Proving the ground-state spin of a seven-site cluster with 13 bonds as a site energy varies

The seven sites have one orbital each, and the 13 bonds are 1–2–…–7, 1–3, 1–4, 1–6, 1–7, 2–5, 2–6 and 4–6. The Hamiltonian is H = −t Σ hᵢⱼ + U Σ nᵢ↑nᵢ↓, where hᵢⱼ = Σσ (c†ᵢσ cⱼσ + h.c.) hops along a bond. Here t = −1 and U = 4, so energies are in units of |t|.

Let H(λ) be this Hamiltonian with the energy of sites 3 and 5 raised by λ. E(S) is the finite model's lowest energy with six electrons and total spin S. Which spin is lowest at each point of 1.5 ≤ λ ≤ 4?

Lower bounds are rounded down (after a tiny safety margin that can shift even round values), intervals where the spin is proved are rounded inwards, and those that contain a crossing outwards. Percentages come from the printed intervals.

Values on a grid prove nothing in between, but each E is a minimum of functions linear in λ, and so is concave. It therefore lies above the chord through any two lower bounds, between their points, and below the straight line ⟨H(λ)⟩ of any one trial state, whose slope is that state's occupation of the shifted sites. The lower bounds below come from verified Cholesky factorizations (the numbers of multiplets are 490 for S = 0 and 588 for S = 1; 0.7 s in all), and the lines from the lowest state at each point, rounded upwards.

λ | E(0) ≥ | line above E(0) | E(1) ≥ | line above E(1) | other spins ≥
1.5 | −4.1215 | −6.0854 + 1.3094λ | −3.8706 | −5.5499 + 1.1197λ | −2.7981
2.5 | −2.9807 | −5.4124 + 0.9728λ | −2.9146 | −4.9016 + 0.7949λ | −1.7399
2.85 | −2.6603 | −5.1073 + 0.8587λ | −2.6551 | −4.6185 + 0.689λ | −1.4264
3 | −2.5351 | −4.9689 + 0.8114λ | −2.5550 | −4.4931 + 0.6461λ | −1.3001
4 | −1.8686 | −4.0064 + 0.5345λ | −2.0341 | −3.6797 + 0.4115λ | −0.5707

The lines above E(1) from λ = 3 and 4 meet at λ ≈ 3.46718, at a height of −2.2530. The nearest rival chord, under E(0), is at −2.2237 there and clears both ends too, so S = 1 on that whole interval. Between λ = 2.85 and 3, the chord under E(1) minus the line −5.1073 + 0.8587λ above E(0) goes from 0.004905 to −0.0238, which gives S = 0 from 2.85 up to 2.875. Between λ = 3 and 2.85, the chord under E(0) minus the line −4.4931 + 0.6461λ above E(1) goes from 0.0197 to −0.008585, which gives S = 1 from 3 down to 2.896. The points were chosen one at a time, each near the middle of a long stretch that was still open. Using every interval's chords and the lines from its two ends, they decide this much:

point added | proved | share of the range left open
1.5 and 4 | S = 0 on (1.5, 1.93); S = 1 on (3.67, 4) | 70%
3 | S = 0 on (1.5, 2.07); S = 1 on (2.96, 4) | 36%
2.5 | S = 0 on (1.5, 2.77); S = 1 on (2.92, 4) | 6.0%
2.85 | S = 0 on (1.5, 2.875); S = 1 on (2.888, 4) | 0.52%

The singlet and the triplet cross somewhere in 2.875 ≤ λ ≤ 2.888. At λ = 2.85 their lines' slopes are 0.8587 and 0.689, so raising λ favours the triplet.